Twelve electrons in a two-dimensional parabolic dot

N = 12 electrons have H = Σ½(pᵢ² + rᵢ²) + ΣV(rᵢⱼ) on ℝ², in oscillator units, with V = 4/r for each of 66 pair distances r. The ratio of the oscillator length to the effective Bohr radius is thus 4. E is the ground-state energy.

Bounds are rounded outwards (lower ones down, upper ones up), and the constants in the tangent and Onsager bounds in the safe direction. Gaps come from the printed numbers.

Filling shells gives 2 × 1 + 4 × 2 + 6 × 3 = 28 for V = 0, of which 27 is internal. Keeping fractions x of the internal kinetic energy and y of the trap leaves 27√(xy).

Tangent: convexity in r² gives 1/r ≥ 3/(2 × 3.8) − r²/(2 × 3.8³). Over 66 pairs that uses 12 × 4/3.8³ ≤ 0.87477 of the trap, so E ≥ 1 + 27√0.12523 + 396/3.8, at least 114.76.

Pairs: give them 0.9 of the kinetic energy and 0.99 of the trap, as 1.8p²/12 + 0.99r²/24 + 4/r each. Its levels are certified to be at least 1.7810 if even and 1.7927 if odd, and the Young diagram [2⁶] allows the most even pairs, (66 − 24)/2 = 21. So E ≥ 1 + 27√(0.1 × 0.01) + 21 × 1.7810 + 45 × 1.7927 ≥ 119.92. Giving them everything, as Hall and Post do, yields 120.02, which is better.

Onsager: centre a countercharge 12 on the centre of mass, ρ = 0, with surface density ∝ √(5.05² − ρ²). In the plane its potential is at least 9π(1 − ρ²/51.005)/5.05, and its self-energy is 43.2π/5.05. Spreading each electron on a sphere of radius 5.05/√36 costs at most √36/5.05. As field energy is positive, ΣV + 0.878170 × ½Σρᵢ² ≥ 4 × (40.3119 − 14.2575) up to rounding, so E ≥ 1 + 27√0.121830 + 104.2176, at least 114.64.

From above, take the closed-shell determinant at internal frequency Ω. By relative quanta q, with 1/r in units of √(πΩ/2):
q | pairs | ⟨1/r⟩ | product
0 | 87/8 | 1 | 10.875
1 | 63/2 | 1/2 | 15.750
2 | 33/4 | 1/2 | 4.125
3 | 27/2 | 3/8 | 5.063
4 | 15/8 | 3/8 | 0.703
The sum is 36.516, so the energy is 1 + 13.5(Ω + 1/Ω) + 183.064√Ω, and Ω = 0.27 gives E ≤ 149.77.

Relative to the shift 149.77 − 28, the gaps are 29% for the tangent, 24% for pairs and 29% for Onsager, so 120.02 ≤ E ≤ 149.77.

For other N:
N | free | tangent point | tangent bound | radius | Onsager | Ω | upper
6 | 10 | 3.05 | 34.04 | 4.15 | 29.63 | 0.3 | 44.13
11 | 25 | 3.7 | 98.88 | 4.9 | 97.32 | 0.27 | 128.87
13 | 32 | 3.9 | 131.88 | 5.15 | 133.46 | 0.26 | 172.43
24 | 80 | 4.75 | 375.13 | 6.25 | 413.23 | 0.24 | 496.01